The Ising ferromagnet in a field on a three-dimensional net with coordination 4, from its Lee–Yang zeros

The infinite net has sites A, B and C in each cell (r₁,r₂,r₃). The bonds are A–B(1,0,0), A–C, A–C(0,1,0), A–C(0,0,−1), B–B(0,0,1), B–C and their translates, where a bare letter means cell 0. Relative to all spins up, each bond of unlike spins has weight u = e^(−2βJ) = 3/5, and each down spin z = e^(−2βh) = 2/3. Bound p = lim (ln Z)/N per site.

Bounds, including that on the zeros' angle, are rounded outwards (lower ones down, upper ones up). Gaps come from the printed numbers.

By Lee and Yang all zeros lie at z = e^(iθ), so p is the mean of g(x) = ½ ln(1/9 + (2/3)x) over x = 2 − 2cos θ in [0, 4], and g's derivatives alternate in sign. The cluster expansion p = Σ bₖzᵏ gives cₖ = ⟨cos kθ⟩ = −k bₖ, and then ⟨x⟩ = 2 − 2c₁, ⟨x²⟩ = 6 − 8c₁ + 2c₂, and so on.

A cell has three sites of coordination 4, six bonds, no triangles and no four-rings. Expanding the density of down spins on Weitz's tree of self-avoiding walks gives:
b₁ = u⁴, so c₁ = −81/625
b₂ = 2u⁶ − (5/2)u⁸, so c₂ ≈ −0.1026
b₃ = 6u⁸ − 16u¹⁰ + (31/3)u¹², so c₃ ≈ −0.07957
b₄ = 22u¹⁰ − 91u¹² + 122u¹⁴ − (213/4)u¹⁶, so c₄ ≈ −0.06208
b₅ = (2/3)u¹⁰ + (263/3)u¹² − (1516/3)u¹⁴ + (3142/3)u¹⁶ − (2822/3)u¹⁸ + (4658/15)u²⁰, so c₅ ≈ −0.05073
b₆ = 7u¹² + (1078/3)u¹⁴ − (8306/3)u¹⁶ + 7900u¹⁸ − (32749/3)u²⁰ + (22136/3)u²² − (11761/6)u²⁴, so c₆ ≈ −0.04075
The next cₖ are about −0.0319, −0.0245, −0.0178, −0.0119, −0.00677.

For k = 0, 1, …, the moments mₖ = ⟨xᵏ⟩ begin 1, 1412/625, 533712/78125, then about 22.8154, 79.9162, 287.819. The means of (4 − x)xᵏ begin 1088/625, 172288/78125, then about 4.51063, 11.3455, 31.8457. These means, and the rules and series below, use the unrounded cₖ.

A Gauss, Radau or Lobatto rule replaces the spectrum by a few weighted nodes with the same moments up to order K, fixing none, one or both ends of x's range as nodes. The others are the roots of a polynomial that is orthogonal under the weight which vanishes at those ends. The rule integrates a Hermite interpolant of g, whose remainder has one sign, so rules with a node at 0 give lower bounds and the others upper bounds.
K = 1: Lobatto gives (272/625) g(0) + (353/625) g(4) ≈ −0.4781 + 0.2885, so p ≥ −0.190.
   Gauss gives g(1412/625), so p ≤ 0.241.
K = 2: Radau gives 0.2529 g(0) + 0.7471 g(3.024) ≈ −0.278 + 0.282, so p ≥ 0.004.
   Radau gives 0.6369 g(1.267) + (659/1815) g(4) ≈ −0.0144 + 0.1855, so p ≤ 0.172.
K = 3: Lobatto gives 0.1657 g(0) + 0.5516 g(2.045) + 0.2827 g(4) ≈ −0.182 + 0.107 + 0.144, so p ≥ 0.069.
   Gauss, from the roots of x² − 4.273x + 2.822, gives 0.4535 g(0.8164) + 0.5465 g(3.457) ≈ −0.0958 + 0.2410, so p ≤ 0.146.
K = 4: Radau, from the roots of x² − 5.063x + 5.211, gives 0.1159 g(0) + 0.4324 g(1.437) + 0.4517 g(3.626) ≈ −0.127 + 0.014 + 0.209, so p ≥ 0.096.
   Radau, from the roots of x² − 3.280x + 1.564, gives 0.34392 g(0.5791) + 0.43434 g(2.701) + 0.22174 g(4) ≈ −0.120 + 0.141 + 0.113, so p ≤ 0.134.

Gaps are relative to the last row's midpoint, p ≈ 0.122, and K = 9 is skipped.
K | p ≥ | p ≤ | gap/p
5 | 0.109 | 0.129 | 16%
6 | 0.115 | 0.126 | 9.0%
7 | 0.1185 | 0.1243 | 4.8%
8 | 0.1202 | 0.1235 | 2.7%
10 | 0.1217 | 0.1229 | 0.98%
11 | 0.12210 | 0.12271 | 0.50%
These rules and 11 exact moments took 4 s. Up to K = 1 the lower rules don't beat the trivial p ≥ 0. The cluster expansion begins with about 0.08640 + 0.02281 + 0.007859 + 0.003066 ≈ 0.1201. Over a range of z, K = 8 gives:
z | p ≥ | p ≤
1/10 | 0.013501 | 0.013502
1/4 | 0.036094 | 0.036095
1/2 | 0.08220 | 0.08250
2/3 | 0.1202 | 0.1235
3/4 | 0.1407 | 0.1491
9/10 | 0.170 | 0.207

The magnetization is M = ⟨(5/9)/(1/9 + (2/3)x)⟩. That function's derivatives have the opposite signs, so the K = 11 rules swap sides and give 0.633 ≤ M ≤ 0.647. The lowest node of the upper rule for p, x = 0.1688, proves that zeros come within 0.414 radians of z = 1.